The order of 4 forms of H₂N₂, by two-sided energy bounds

A. Isodiazene, H₂NN, is planar (yz), with N–N′ in that order along the twofold axis z. It has N–H = 1.06 Å, N–N′ = 1.21 Å and ∠HNN′ = 125°. Its state is the lowest ¹A₁ in C₂v, from 4a₁² 1b₂² 5a₁² 1b₁² 2b₂².
B. Isodiazene, H₂NN, is planar (yz), with N–N′ in that order along the twofold axis z. It has N–H = 1.02 Å, N–N′ = 1.33 Å and ∠HNN′ = 121°. Its state is the lowest ³A₂ in C₂v, from 4a₁² 1b₂² 5a₁² 1b₁² 2b₂¹ 2b₁¹.
C. cis-Diazene, HNNH, is a chain H–N–N–H with dihedral angle τ (0° is cis), with its middle bond along z, lying in the yz plane when planar. It has N–H = 1.05 Å, N–N = 1.23 Å, ∠HNN = 113° and τ = 0°. Its state is the lowest ¹A₁ in C₂v, from 2b₂² 3a₁² 4a₁² 1b₁² 3b₂².
D. trans-Diazene, HNNH, is a chain H–N–N–H with dihedral angle τ (0° is cis), with its middle bond along z, lying in the yz plane when planar. It has N–H = 1.04 Å, N–N = 1.24 Å, ∠HNN = 107° and τ = 180°. Its state is the lowest ¹Ag in C₂h, from 2bu² 3ag² 3bu² 1au² 4ag².

At each geometry Ĥ is the Coulomb Hamiltonian of 10 electrons (6 more are frozen) in 9 orbitals: the highest occupied orbitals of restricted Hartree–Fock in cc-pVTZ, and the virtual combinations that complete the STO-3G space by largest overlap. Its rounded integrals define a finite-basis problem, not the continuum one. Bound the energy differences, in mEh, from k Lanczos steps on each Hartree–Fock (HF) determinant. Bounds are rounded outwards. Widths are taken from the printed bounds; other table entries, intermediate steps and diagnostics use unrounded values.

As exceptions, Ritz differences, bounds on differences and percentages based on them come from bounds that are already rounded. The percentage after “at least” is rounded down.

Count each spectrum from its own HF energy (−110.007 Eh for A), so that the first Lanczos element is a₁ = 0. Later diagonal elements are a_k, and off-diagonal ones b_k. β is the second level rounded down, proved by an untimed Cholesky factorization of the whole matrix with its lowest state lifted. Percentages are the largest uncertified weights of excitations.
form | HF energy | states | second level | β | largest part of b₁² | b₁ | a₂ | b₂
A | 0 | 1408 | 89% 2b₂² → 2b₁² | 239 | 12% 5a₁ 1b₁ → 2b₁ 7a₁ | 412.18 | 2043.66 | 883.77
B | −4.99014 | 1892 | 89% 1b₁ → 2b₁ | 240 | 15% 1b₂² → 3b₂² | 329.09 | 1998.79 | 639.30
C | −22.45723 | 1402 | 83% 3b₂² → 1a₂² | 329 | 16% 1b₁² → 1a₂² | 429.24 | 1896.47 | 824.11
D | −31.90018 | 1402 | 87% 4ag² → 1bg² | 299 | 20% 3ag 1au → 1bg 5bu | 426.59 | 1888.31 | 812.32

The lowest Ritz value U is an upper bound, and Temple's U − σ²/(β − U) a lower one. Lehmann's, the best from the same moments, is the lowest level after adding the diagonal element that makes β an eigenvalue. Take k = 2. For D, U = 1888.31/2 − √(1888.31²/4 + 426.59²) ≈ −91.90, with the residual σ = 812.32×91.90/√(426.59² + 91.90²) = 171.07, so Temple gives −91.90 − 171.07²/390.90 ≈ −166.8. Lehmann's extra element is 299 + 812.32²/(1888.31 − 299 + 426.59²/299) = 599.2, which gives −155.6. For C, U = 1896.47/2 − √(1896.47²/4 + 429.24²) ≈ −92.63, with the residual σ = 824.11×92.63/√(429.24² + 92.63²) = 173.84, so Temple gives −92.63 − 173.84²/421.63 ≈ −164.4. Lehmann's extra element is 329 + 824.11²/(1896.47 − 329 + 429.24²/329) = 648.2, which gives −153.3.

To enclose the difference between C and D (uncertified, 8.012), start from that of the HF energies, add a bound on the first one's correlation energy, and subtract the opposite bound on the second's. The correlation energies shown use Lehmann's bound:
k | ms | correlation, D | correlation, C | Ritz difference (no bound) | Temple | Lehmann | width/difference
1 | 5 | [−608.7, 0] | [−560.1, 0] | 9.4 | [−550.7, 618.2] | [−550.7, 618.2] | 150
2 | 9 | [−155.6, −91.8] | [−153.3, −92.6] | 8.6 | [−63.2, 83.7] | [−52.1, 72.5] | 16
3 | 14 | [−117.4, −103.0] | [−118.4, −104.0] | 8.44 | [−12.0, 28.5] | [−6.0, 22.9] | 3.6
4 | 18 | [−110.9, −106.1] | [−112.3, −107.4] | 8.14 | [−0.5, 16.3] | [3.2, 13.0] | 1.2
6 | 27 | [−108.21, −107.61] | [−109.62, −109.02] | 8.03 | [6.92, 9.14] | [7.43, 8.64] | 0.15
8 | 37 | [−107.821, −107.774] | [−109.251, −109.199] | 8.02 | [7.934, 8.089] | [7.965, 8.065] | 0.012
10 | 46 | [−107.792, −107.786] | [−109.224, −109.215] | 8.01 | [7.995, 8.025] | [8.004, 8.020] | 0.0020

Against the uncertified −107.79 and −109.22, the printed upper bounds at k = 4 are off by 1.69 and 1.82, which cancel to 0.13 in their difference. In the enclosure they add, along with Lehmann's 3.11 and 3.08, to 9.7 before its own rounding. The first row to prove that C lies above D is k = 4. Correlation within this space lowers the difference by at least 15%.

form | largest weights (uncertified) | correlation, k = 10 | above D | kJ/mol | CCSD(T), kJ/mol
A | 93% RHF and 1.3% 1b₁² → 2b₁² | [−96.755, −96.702] | [42.931, 42.991] | [112.71, 112.88] | 108.6
B | 96% ROHF | [−59.012, −58.997] | [75.684, 75.706] | [198.70, 198.77] | 177.6
C | 93% RHF and 2.9% 1b₁² → 1a₂² | [−109.224, −109.215] | [8.004, 8.020] | [21.01, 21.06] | 22.5
D | 93% RHF and 3.0% 1au² → 1bg² | [−107.792, −107.786] | 0 | 0 | 0

No other symmetry of the same spin in this space falls below these bounds. The last column, uncertified, correlates the valence electrons in all of cc-pVTZ. It puts C 7.0% above the middle of its interval, an effect of the small space that the bounds do not cover.